25 free fermions in a heptomino

· · A ·
B C D E
F G · ·

A to G are unit squares. Spinless fermions fill the lowest 25 levels λₙ of the continuum −∇² in their union, which has hard walls. Bound each level and the total energy. Which level is sin πx sin πy?

Bounds are rounded outwards (lower ones down, upper ones up). Gaps and percentages come from the printed bounds.

With area 7, the Li–Yau bound on the sum is 2π×25²/7 ≥ 560.9. Cutting the region into rectangles, and freeing each side that isn't entirely wall, lowers every level. A rectangle's levels are π² times the sum of (half-waves/length)² along x and y:

piece | size | hard on | levels/π²
A | 1×1 | left, right, top | 1 + (1/2)² = 5/4; 1 + (3/2)² = 13/4; 2² + (1/2)² = 17/4; too high: 2² + (3/2)² = 25/4
BCFG | 2×2 | left, bottom, top | (1/4)² + (1/2)² = 5/16; (3/4)² + (1/2)² = 13/16; (1/4)² + 1 = 17/16; (3/4)² + 1 = 25/16; (5/4)² + (1/2)² = 29/16; (1/4)² + (3/2)² = 37/16; (5/4)² + 1 = 41/16; (3/4)² + (3/2)² = 45/16; (7/4)² + (1/2)² = 53/16; (5/4)² + (3/2)² = 61/16; (1/4)² + 2² = 65/16; (7/4)² + 1 = 65/16; (3/4)² + 2² = 73/16; (7/4)² + (3/2)² = 85/16; (9/4)² + (1/2)² = 85/16; too high: (5/4)² + 2² = 89/16
DE | 2×1 | right, bottom | (1/4)² + (1/2)² = 5/16; (3/4)² + (1/2)² = 13/16; (5/4)² + (1/2)² = 29/16; (1/4)² + (3/2)² = 37/16; (3/4)² + (3/2)² = 45/16; (7/4)² + (1/2)² = 53/16; (5/4)² + (3/2)² = 61/16; (7/4)² + (3/2)² = 85/16; (9/4)² + (1/2)² = 85/16; too high: (1/4)² + (5/2)² = 101/16

Hard partitions raise every level:

piece | size | levels/π²
A | 1×1 | 1 + 1 = 2; 1 + 2² = 5; 2² + 1 = 5; too high: 2² + 2² = 8
BCFG | 2×2 | (1/2)² + (1/2)² = 1/2; (1/2)² + 1 = 5/4; 1 + (1/2)² = 5/4; 1 + 1 = 2; (1/2)² + (3/2)² = 5/2; (3/2)² + (1/2)² = 5/2; 1 + (3/2)² = 13/4; (3/2)² + 1 = 13/4; (1/2)² + 2² = 17/4; 2² + (1/2)² = 17/4; (3/2)² + (3/2)² = 9/2; 1 + 2² = 5; 2² + 1 = 5; (3/2)² + 2² = 25/4; 2² + (3/2)² = 25/4; too high: (1/2)² + (5/2)² = 13/2
DE | 2×1 | (1/2)² + 1 = 5/4; 1 + 1 = 2; (3/2)² + 1 = 13/4; (1/2)² + 2² = 17/4; 1 + 2² = 5; 2² + 1 = 5; (3/2)² + 2² = 25/4; too high: (5/2)² + 1 = 29/4

Crouzeix–Raviart levels μₙ on triangles of diameter at most h give 1/λₙ ≤ 1/μₙ + (0.1893h)² (Liu). This proves λ₂₇ ≥ 63.2, which lets the Lehmann–Goerisch method turn 26 piecewise polynomial Ritz functions into lower bounds. Level by level, there are four lower bounds and two upper ones:

n | ≥ cut | ≥ enclosing 4×3 box | ≥ Liu | ≥ Lehmann | ≤ Ritz | ≤ partitioned
1 | 3.08 | 1.71 | 4.65 | 4.6701 | 4.6702 | 4.94
2 | 3.08 | 3.56 | 8.01 | 8.0686 | 8.0687 | 12.34
3 | 8.01 | 5.00 | 11.26 | 11.3170 | 11.3171 | 12.34
4 | 8.01 | 6.64 | 12.28 | 12.3151 | 12.3152 | 12.34
5 | 10.48 | 6.85 | 14.78 | 14.8517 | 14.8518 | 19.74
6 | 12.33 | 9.93 | 16.60 | 16.6802 | 16.6803 | 19.74
7 | 15.42 | 10.48 | 19.64 | 19.7392 | 19.7393 | 19.74
8 | 17.88 | 10.96 | 22.37 | 22.5111 | 22.5112 | 24.68
9 | 17.88 | 12.33 | 24.34 | 24.4706 | 24.4707 | 24.68
10 | 22.82 | 14.25 | 26.26 | 26.4507 | 26.4508 | 32.08
11 | 22.82 | 15.42 | 29.10 | 29.3308 | 29.3310 | 32.08
12 | 25.29 | 16.51 | 31.30 | 31.5549 | 31.5551 | 32.08
13 | 27.75 | 18.16 | 31.76 | 32.0263 | 32.0265 | 41.95
14 | 27.75 | 19.73 | 37.71 | 38.0615 | 38.0616 | 41.95
15 | 32.07 | 19.80 | 38.65 | 39.1190 | 39.1193 | 41.95
16 | 32.69 | 20.01 | 41.39 | 41.7604 | 41.7607 | 44.42
17 | 32.69 | 23.09 | 41.98 | 42.3797 | 42.3800 | 49.35
18 | 37.62 | 23.30 | 43.96 | 44.4031 | 44.4033 | 49.35
19 | 37.62 | 25.29 | 44.92 | 45.3445 | 45.3448 | 49.35
20 | 40.09 | 26.59 | 47.00 | 47.4926 | 47.4930 | 49.35
21 | 40.09 | 27.41 | 48.81 | 49.3477 | 49.3482 | 49.35
22 | 41.94 | 28.03 | 48.81 | 49.3477 | 49.3482 | 49.35
23 | 45.03 | 29.88 | 52.15 | 52.8512 | 52.8519 | 61.69
24 | 52.43 | 31.32 | 56.23 | 56.9524 | 56.9541 | 61.69
25 | 52.43 | 32.07 | 58.62 | 59.4818 | 59.4849 | 61.69

Below, bracketing sums the cut and partitioned columns, and the finer Liu row and the last row sum theirs. The other rows are separate runs. Rows with a polynomial degree use Lehmann–Goerisch and Ritz, on meshes that are plain or graded towards the re-entrant corners. Liu's totals are compared with the last upper bound.

method | size | total ≥ | total ≤ | gap/upper | time
bracketing | 3 and 3 pieces | 667 | 899 | 26% | –
Liu, h = 0.25 | 644 edges | 715.1 | – | 13% | 80 ms
Liu, h = 0.063 | 10640 edges | 812.5 | – | 0.98% | 2.1 s
degree 2 | 197 functions | no bound, as Ritz value 26 is 65.11 | 843.3 | – | 10 ms
degree 3 | 463 functions | 806 | 823 | 2.1% | 40 ms
degree 3, graded | 769 functions | 811 | 823 | 1.5% | 70 ms
degree 5, graded | 3071 functions | 820.527 | 820.538 | 0.0013% | 0.3 s

The function sin πx sin πy vanishes on every grid line, so 2π² = 19.739… is an exact level. Only the enclosure of λ₇ contains it, so it is that level, and simple. It has 7 nodal domains, which is all that Courant's theorem allows.